Contact forces on a line: energy bounds for AAABC with masses 2 : 1 : 1

Particles on a continuous line, at zero total momentum, have H = Σpᵢ²/2mᵢ − Σgᵢⱼ δ(xᵢ − xⱼ), with ħ = 1, masses m_A = 2, m_B = 1 and m_C = 1, and couplings g_AA = −1, g_AB = 3, g_AC = 4 and g_BC = 1. Like particles are bosons. Bound the bottom E of the spectrum of AAABC, and test its stability.

Bounds given as decimals are rounded outwards (lower ones down, upper ones up), and decimal values of ε down. Percentages come from the printed numbers.

Pairs. If the kinetic energy is shared out as Σaᵢⱼpᵢⱼ², with pᵢⱼ conjugate to xᵢ − xⱼ, each attractive pair contributes at least −g²/4a. With μ the reduced mass, the naive a = 1/(8μ) drops the pairs' overall motion, and Hall and Post's a = (mᵢ + mⱼ)/(2μΣm) does not. Their optimized version also mixes spectators' momenta into each pᵢⱼ (particles are numbered alphabetically). Percentages are gaps to the best upper bound, relative to its size.
The attractive pairs AB, AC and BC get a = (3/16, 3/16, 1/4) and E ≥ 3 × (−12) + 3 × (−64/3) − 1 = −101 (239%), or a = (9/32, 9/32, 1/4) and E ≥ 3 × (−8) + 3 × (−128/9) − 1 = −203/3 (127%). With p₁₄ = (p₁ − p₄)/2 + (1/100)(p₂ + p₃) + (11/100)p₅, p₁₅ = (p₁ − p₅)/2 − (3/43)(p₂ + p₃) + (2/43)p₄ and p₄₅ = (p₄ − p₅)/2 − (7/108)(p₁ + p₂ + p₃), the shares can be a = (0.39207, 0.47975, 0.13245), rounded down, and E ≥ −44.12 (48%).

Orderings. Cut space into the orderings of the particles, and split each contact's g into shares y and y′ for the two orderings that meet there. In one ordering, give the particles numbers u that step up by y from left to right. Completing the squares |∂ᵢΨ + 2mᵢuᵢΨ|², with Σmu shifted to 0, absorbs those shares and leaves the energy ε = −2[Σmu² − (Σmu)²/Σm], so E ≥ min ε. One choice is y = g/2. Another is Barta's, 2mᵢuᵢ = −∂ᵢ ln ψ for ψ = exp(−Σκᵢⱼ|xᵢ − xⱼ|) with κ = μg, and then ε is ψ's local energy. Mirror images are counted together.
Here κ = −1 (AA), 2 (AB), 8/3 (AC) and 1/2 (BC).
ordering | ε for y = g/2 | 2mu from ψ | its ε
AAABC | −111/16 | −8/3, −14/3, −20/3, 11/2, 17/2 | −835/12
AAACB | −183/16 | −8/3, −14/3, −20/3, 15/2, 13/2 | −811/12
AABAC | −735/16 | −8/3, −14/3, 3/2, −8/3, 17/2 | −185/4
AABCA | −615/16 | −8/3, −14/3, 3/2, 19/6, 8/3 | −545/36
AACAB | −1047/16 | −8/3, −14/3, 13/6, −4/3, 13/2 | −1121/36
AACBA | −639/16 | −8/3, −14/3, 13/6, 5/2, 8/3 | −521/36
ABAAC | −135/4 | −8/3, −5/2, −2/3, −8/3, 17/2 | −515/12
ABACA | −1775/16 | −8/3, −5/2, −2/3, 19/6, 8/3 | −425/36
ACAAB | −50 | −8/3, −19/6, 2/3, −4/3, 13/2 | −1025/36
BAAAC | −135/16 | −13/2, 4/3, −2/3, −8/3, 17/2 | −715/12
Halving is limited by ABACA, where u = (0, 3/2, 3, 5, 7) and E ≥ −2[573/4 − (53/2)²/8] = −1775/16 (273%). Barta's choice is limited by AAABC, and gives E ≥ −835/12 (134%).

Best shares. Maximizing min ε, with y + y′ ≥ g at each contact, is a convex problem, whose solution is rounded here. The last column compares its multipliers with the orderings' probabilities in the best one-term trial state, each rounded so that they add up to 1.
ordering | y | ε | probability
AAABC | −0.5, −0.5, 3.04, 1.14 | −32.32 | 0.080 / 0.050
AAACB | −0.5, −0.5, 3.75, −0.14 | −32.36 | 0.101 / 0.062
AABAC | −0.5, 1.58, −0.04, 3.14 | −32.56 | 0.097 / 0.080
AABCA | −0.5, 1.93, 0.74, 0.86 | −32.49 | 0.084 / 0.117
AACAB | −0.5, 1.94, 0.25, 2.24 | −32.45 | 0.109 / 0.105
AACBA | −0.5, 2.42, 0.26, 0.76 | −32.30 | 0.089 / 0.125
ABAAC | 0.27, 1.42, −0.5, 3.49 | −32.37 | 0.107 / 0.102
ABACA | 0.39, 1.07, 1.58, 0.51 | −32.50 | 0.096 / 0.148
ACAAB | 0.29, 2.06, −0.5, 2.61 | −32.51 | 0.115 / 0.125
BAAAC | 2.73, −0.5, −0.5, 3.71 | −32.32 | 0.122 / 0.086
So E ≥ −32.56, and with six decimals in y, E ≥ −32.42 (8.9%, 0.09 s).

Upper bounds. The state exp(−Σ c × gap between neighbours) is continuous if each rate c depends only on the two groups that the gap separates, and an ordering then has weight Π1/c, as does its mirror image.
Barta's ψ has c = 8/3 (A|AABC), 13/2 (B|AAAC), 17/2 (C|AAAB), 22/3 (AA|ABC), 31/6 (AB|AAC), 35/6 (AC|AAB) and 14 (BC|AAA), and the weighted mean of its ε gives E ≤ −24.73. Rates (4.9, 5.8, 7.1, 8.9, 7, 7.5, 12) give −29.29, and a sum of six such terms gives −29.78 (10 s).

Result. The same method bounds the fragments, whose energies are the break-up thresholds. For the whole cluster, −32.42 ≤ E ≤ −29.78. The thresholds obey E(AABC) ≥ −21.21, E(AAAC) ≥ −16.59, E(AAC) + E(AB) ≥ −14.09 and E(AAB) + E(AC) ≥ −11.46, and the rest are no lower than the last, so AAABC is stable by at least 8.5.